A lower bound worked in full for NCS with C–S at 3.3 Å, (5e, 4o)

The model geometry is linear, with these bond lengths in Å: C–S 1.63; C–N 1.18. From there C–S is set to 3.3 Å, the pieces moving rigidly. H is the Coulomb Hamiltonian of 5 electrons in the 4 natural orbitals of a ²B₁ CASSCF/cc-pVDZ solution, with 12 inner orbitals (8 a₁, 2 b₁, 2 b₂) kept full.

Orbitals (C2v labels; main atomic weights):
1 (b₂): mixed π; S 3p 81%, N 2p 11%
2 (a₁): σ(C–S); S 3p 48%, C 2p 29%
3 (b₁): S 3pπ
4 (a₁): σ*(C–S); S 3p 52%, C 2p 24%

With E_pq = Σ_σ a†_pσ a_qσ, and leaving out the constant energy of the nuclei and inner orbitals, H = Σ h_pq E_pq + ½ Σ (pq|rs)(E_pq E_rs − δ_qr E_ps). The integrals below, rounded to whole millihartrees (mEh), define this finite model, whose lower bounds say nothing about the continuum. Those not related to them by permutation symmetry are zero.
h₁₁ = −1734, h₂₂ = −1644, h₃₃ = −1787, h₄₄ = −1623, h₂₄ = 172
(11|11) = 372, (22|22) = 374, (33|33) = 484, (44|44) = 384, (11|22) = 288, (11|33) = 370, (11|44) = 303, (22|33) = 291, (22|44) = 376, (33|44) = 312
(12|12) = 11, (13|13) = 22, (14|14) = 14, (23|23) = 12, (24|24) = 187, (34|34) = 15
(11|24) = −75, (12|14) = −9, (22|24) = 50, (23|34) = −13, (24|33) = −128, (24|44) = 33

Enclose its lowest doublet energy E by a trial state and a certificate short enough to check.

Energy bounds are rounded outwards (lower ones down, upper ones up), and floors on eigenvalues and the certificate's constant are rounded down. Gaps come from the printed energies.

The determinant Φ with occupations |2210⟩ has E₀ = 2h₁₁ + 2h₂₂ + h₃₃ + (11|11) + (22|22) + 4(11|22) + 2(11|33) + 2(22|33) − 2(12|12) − (13|13) − (23|23) = −5379. These orthogonal functions have its spin:
E₄₂²Φ/2, with coupling to Φ (24|24) = 187, lies −2h₂₂ + 2h₄₄ − (22|22) + (44|44) − 4(11|22) + 4(11|44) − 2(22|33) + 2(33|44) + 2(12|12) − 2(14|14) + (23|23) − (34|34) = 145 above it
E₄₃E₃₂Φ, with squared norm 2 and coupling to Φ h₂₄ + 2(11|24) − (12|14) + (22|24) + (23|34) + (24|33) = −60
On Φ and these, H − E₀ has the lower triangle [0; 187, 145; −60, −38, −3]. The coefficients 1, −0.66, 0.13 give E ≤ −5379 − 192.8079/1.4694 ≤ −5510.21. Full CI, which is numerically exact, gives E ≤ −5517.402, so the correlation energy E₀ − E is 138.402 mEh.

On 5 electrons, H is a sum over pairs of K = (h + h′)/4 + v, where h and h′ act on the pair's two electrons and v is their repulsion. A doublet has on average 4 singlet and 6 triplet pairs. Each costs at least K's lowest eigenvalue for its spin (the D condition). The normalized pair 11 has 2×(−1734)/4 + 372 = −495.0, and 12 has (−1734 − 1644)/4 + 288 ± 11. Here are K's blocks, as rounded lower triangles, each with a floor on its eigenvalues that was proved by exact elimination.
Singlet 11, 22, 24, 33, 44: [−495.0; 11.0, −448.0; −12.7, 131.5, −253.8; 22.0, 12.0, −18.4, −409.5; 14.0, 187.0, 107.5, 15.0, −427.5] ≥ −626.7
Singlet 12, 14: [−545.5; −41.0, −522.3] ≥ −576.6
Singlet 13: at least −488.3
Singlet 23, 34: [−554.8; −98.0, −525.5] ≥ −639.3
Triplet 12, 14: [−567.5; −23.0, −550.3] ≥ −583.5
Triplet 13: at least −532.3
Triplet 23, 34: [−578.8; 72.0, −555.5] ≥ −640.1
Triplet 24: at least −627.8
So E ≥ −4×639.3 − 6×640.1 = −6397.8, a gap of 636% of the correlation energy.

Holes give the Q condition. The full shell has the Fock elements F₁₁ = −1734 + 372 + 2×288 − 11 + 2×370 − 22 + 2×303 − 14 = 513, F₂₂ = −1644 + 374 + 2×288 − 11 + 2×291 − 12 + 2×376 − 187 = 430, F₃₃ = −1787 + 484 + 2×370 − 22 + 2×291 − 12 + 2×312 − 15 = 594, F₄₄ = −1623 + 384 + 2×303 − 14 + 2×376 − 187 + 2×312 − 15 = 527 and F₂₄ = −129, and the energy tr(h + F) = −4724. Its 3 holes have −F for h and the same repulsion, and form 1.5 singlet and 1.5 triplet pairs.
Singlet 11, 22, 24, 33, 44: [−141.0; 11.0, −56.0; −12.7, 161.9, 84.5; 22.0, 12.0, −18.4, −110.0; 14.0, 187.0, 137.9, 15.0, −143.0] ≥ −292.0
Singlet 12, 14: [−172.5; −19.5, −203.0] ≥ −212.6
Singlet 13: −161.5
Singlet 23, 34: [−209.0; −76.5, −233.5] ≥ −298.8
Triplet 12, 14: [−194.5; −1.5, −231.0] ≥ −231.1
Triplet 13: −205.5
Triplet 23, 34: [−233.0; 50.5, −263.5] ≥ −301.1
Triplet 24: −289.5
So E ≥ −4724 − 1.5×298.8 − 1.5×301.1 ≥ −5623.9, a gap of 77%.

Subtracting squares first does better. Let γ_pq = ⟨E_pq⟩ and Γ_pq,rs = Σ_στ ⟨a†_pσ a†_qτ a_sτ a_rσ⟩ = Γ_qp,sr = Γ_rs,pq in a real state, so that ⟨H⟩ = Σ h_pq γ_pq + ½ Σ (pr|qs) Γ_pq,rs. ‖B‖² is ⟨B†B⟩ summed over any spin components, and P†_pq = a†_p↑a†_q↓ + a†_q↑a†_p↓ (one term if p = q).
s₁ = ‖P†₂₂ + 0.85P†₂₄ + 0.71P†₄₄‖² = 2.9491 − 1.7225γ₂₂ − 1.2266γ₄₄ − 2.907γ₂₄ + 0.5Γ₂₂,₂₂ + 0.7225Γ₂₄,₂₄ + 0.7225Γ₂₄,₄₂ + 0.25205Γ₄₄,₄₄ + 1.7Γ₂₂,₂₄ + 0.71Γ₂₂,₄₄ + 1.207Γ₂₄,₄₄
s₂ = ‖−0.93E₃₃ + 0.92E₂₄ + 0.64E₄₂ + 1‖² = 1 + 0.4096γ₂₂ − 0.9951γ₃₃ + 0.8464γ₄₄ + 3.12γ₂₄ + 1.256Γ₂₄,₄₂ + 0.8649Γ₃₃,₃₃ + 1.1776Γ₂₂,₄₄ − 2.9016Γ₂₃,₄₃
s₃ = ‖P†₂₄ + 0.78P†₃₃ − 0.06P†₁₁ − 0.05P†₄₄‖² = 2.6145 − 0.0036γ₁₁ − γ₂₂ − 0.6084γ₃₃ − 1.0025γ₄₄ + 0.1γ₂₄ + 0.0018Γ₁₁,₁₁ + Γ₂₄,₂₄ + Γ₂₄,₄₂ + 0.3042Γ₃₃,₃₃ + 0.00125Γ₄₄,₄₄ − 0.12Γ₁₁,₂₄ − 0.0468Γ₁₁,₃₃ + 0.003Γ₁₁,₄₄ + 1.56Γ₂₄,₃₃ − 0.1Γ₂₄,₄₄ − 0.039Γ₃₃,₄₄
s₄ = ‖P†₂₄ − 0.53P†₂₂ − 0.45P†₄₄‖² = 2.4834 − 1.2809γ₂₂ − 1.2025γ₄₄ + 1.96γ₂₄ + 0.14045Γ₂₂,₂₂ + Γ₂₄,₂₄ + Γ₂₄,₄₂ + 0.10125Γ₄₄,₄₄ − 1.06Γ₂₂,₂₄ + 0.2385Γ₂₂,₄₄ − 0.9Γ₂₄,₄₄
s₅ = ‖P†₁₃‖² = 2 − γ₁₁ − γ₃₃ + Γ₁₃,₁₃ + Γ₁₃,₃₁
s₆ = ‖P†₃₃ − 0.75P†₂₄ + 0.54P†₁₁ − 0.03P†₄₄‖² = 2.4175 − 0.2916γ₁₁ − 0.5625γ₂₂ − γ₃₃ − 0.5634γ₄₄ − 0.045γ₂₄ + 0.1458Γ₁₁,₁₁ + 0.5625Γ₂₄,₂₄ + 0.5625Γ₂₄,₄₂ + 0.5Γ₃₃,₃₃ + 0.00045Γ₄₄,₄₄ − 0.81Γ₁₁,₂₄ + 0.54Γ₁₁,₃₃ − 0.0162Γ₁₁,₄₄ − 1.5Γ₂₄,₃₃ + 0.045Γ₂₄,₄₄ − 0.03Γ₃₃,₄₄
s₇ = ‖P†₁₄ − 0.85P†₁₂‖² = 3.445 − 1.7225γ₁₁ − 0.7225γ₂₂ − γ₄₄ + 1.7γ₂₄ + 0.7225Γ₁₂,₁₂ + 0.7225Γ₁₂,₂₁ + Γ₁₄,₁₄ + Γ₁₄,₄₁ − 1.7Γ₁₂,₁₄ − 1.7Γ₁₂,₄₁
s₈ = ‖P†₁₁ − 0.31P†₃₃ + 0.3P†₂₄ − 0.12P†₄₄‖² = 1.2905 − γ₁₁ − 0.09γ₂₂ − 0.0961γ₃₃ − 0.1044γ₄₄ + 0.072γ₂₄ + 0.5Γ₁₁,₁₁ + 0.09Γ₂₄,₂₄ + 0.09Γ₂₄,₄₂ + 0.04805Γ₃₃,₃₃ + 0.0072Γ₄₄,₄₄ + 0.6Γ₁₁,₂₄ − 0.31Γ₁₁,₃₃ − 0.12Γ₁₁,₄₄ − 0.186Γ₂₄,₃₃ − 0.072Γ₂₄,₄₄ + 0.0372Γ₃₃,₄₄
s₉ = ‖P†₁₂ + 0.85P†₁₄‖² = 3.445 − 1.7225γ₁₁ − γ₂₂ − 0.7225γ₄₄ − 1.7γ₂₄ + Γ₁₂,₁₂ + Γ₁₂,₂₁ + 0.7225Γ₁₄,₁₄ + 0.7225Γ₁₄,₄₁ + 1.7Γ₁₂,₁₄ + 1.7Γ₁₂,₄₁

In ⟨H⟩ − 114.8s₁ − 35s₂ − 14s₃ − 12s₄ − 20s₅ − 41s₆ − 11.3s₇ − 7s₈ − 0.6s₉, these coefficients change:
constant: −2.9491×114.8 − 35 − 2.6145×14 − 2.4834×12 − 2×20 − 2.4175×41 − 3.445×11.3 − 1.2905×7 − 3.445×0.6 ≥ −629.11
γ₁₁: −1734 + 0.0036×14 + 20 + 0.2916×41 + 1.7225×11.3 + 7 + 1.7225×0.6 ≈ −1674.5
γ₂₂: −1644 + 1.7225×114.8 − 0.4096×35 + 14 + 1.2809×12 + 0.5625×41 + 0.7225×11.3 + 0.09×7 + 0.6 ≈ −1398.77
γ₃₃: −1787 + 0.9951×35 + 0.6084×14 + 20 + 41 + 0.0961×7 ≈ −1681.98
γ₄₄: −1623 + 1.2266×114.8 − 0.8464×35 + 1.0025×14 + 1.2025×12 + 0.5634×41 + 11.3 + 0.1044×7 + 0.7225×0.6 ≈ −1447.78
γ₂₄: 344 + 2.907×114.8 − 3.12×35 − 0.1×14 − 1.96×12 + 0.045×41 − 1.7×11.3 − 0.072×7 + 1.7×0.6 ≈ 526.75
Γ₁₁,₁₁: 186 − 0.0018×14 − 0.1458×41 − 0.5×7 ≈ 176.5
Γ₁₂,₁₂: 288 − 0.7225×11.3 − 0.6 ≈ 279.24
Γ₁₂,₂₁: 11 − 0.7225×11.3 − 0.6 ≈ 2.24
Γ₁₃,₁₃: 370 − 20 = 350
Γ₁₃,₃₁: 22 − 20 = 2
Γ₁₄,₁₄: 303 − 11.3 − 0.7225×0.6 ≈ 291.27
Γ₁₄,₄₁: 14 − 11.3 − 0.7225×0.6 ≈ 2.27
Γ₂₂,₂₂: 187 − 0.5×114.8 − 0.14045×12 ≈ 127.91
Γ₂₄,₂₄: 376 − 0.7225×114.8 − 14 − 12 − 0.5625×41 − 0.09×7 ≈ 243.36
Γ₂₄,₄₂: 187 − 0.7225×114.8 − 1.256×35 − 14 − 12 − 0.5625×41 − 0.09×7 ≈ 10.4
Γ₃₃,₃₃: 242 − 0.8649×35 − 0.3042×14 − 0.5×41 − 0.04805×7 ≈ 186.63
Γ₄₄,₄₄: 192 − 0.25205×114.8 − 0.00125×14 − 0.10125×12 − 0.00045×41 − 0.0072×7 ≈ 161.76
Γ₁₁,₂₄: −18 + 0.12×14 + 0.81×41 − 0.6×7 = 12.69
Γ₁₁,₃₃: 22 + 0.0468×14 − 0.54×41 + 0.31×7 ≈ 2.69
Γ₁₁,₄₄: 14 − 0.003×14 + 0.0162×41 + 0.12×7 ≈ 15.46
Γ₁₂,₁₄: −150 + 1.7×11.3 − 1.7×0.6 = −131.81
Γ₁₂,₄₁: −18 + 1.7×11.3 − 1.7×0.6 = 0.19
Γ₂₂,₂₄: 100 − 1.7×114.8 + 1.06×12 = −82.44
Γ₂₂,₄₄: 187 − 0.71×114.8 − 1.1776×35 − 0.2385×12 ≈ 61.41
Γ₂₃,₄₃: −256 + 2.9016×35 ≈ −154.44
Γ₂₄,₃₃: −26 − 1.56×14 + 1.5×41 + 0.186×7 ≈ 14.96
Γ₂₄,₄₄: 66 − 1.207×114.8 + 0.1×14 + 0.9×12 − 0.045×41 + 0.072×7 ≈ −61.7
Γ₃₃,₄₄: 15 + 0.039×14 + 0.03×41 − 0.0372×7 ≈ 16.52
Sharing each, unrounded, among its equal moments gives new integrals, and a new K.
Singlet 11, 22, 24, 33, 44: [−484.25; 11.00, −443.55; 8.97, 34.82, −457.87; 2.69, 12.00, 10.58, −467.72; 15.46, 61.41, 49.49, 16.52, −400.36] ≥ −487.16
Singlet 12, 14: [−486.84; 0.03, −487.04] ≥ −487.05
Singlet 13: at least −487.12
Singlet 23, 34: [−467.19; −24.38, −455.44] ≥ −486.40
Triplet 12, 14: [−491.32; −0.16, −491.57] ≥ −491.65
Triplet 13: at least −491.12
Triplet 23, 34: [−491.19; −1.62, −485.44] ≥ −491.62
Triplet 24: at least −478.68
So E ≥ −629.11 − 4×487.16 − 6×491.65 = −5527.65, a gap of 7.4%, and with the short trial state −5527.65 ≤ E ≤ −5510.21.

What each square buys, with the weights optimized afresh each time:
square | E ≥ with those up to it | E ≥ with all but it
s₁ | −5768 | −5957
s₂ | −5614.2 | −5665.0
s₃ | −5580.6 | −5532.7
s₄ | −5577.4 | −5545.7
s₅ | −5563.2 | −5544.9
s₆ | −5556.9 | −5563.0
s₇ | −5532.2 | −5556.2
s₈ | −5527.3 | −5532.2
s₉ | −5525.9 | −5527.3

A semidefinite program over all squares of aa, a†a† and a†a (DQG) certifies −5519.306 (a gap of 1.4%, in 0.03 s). Adding T1 and T2′, the sums of two squares of cubic operators whose three-electron terms cancel, gives −5517.403 (exact but for rounding).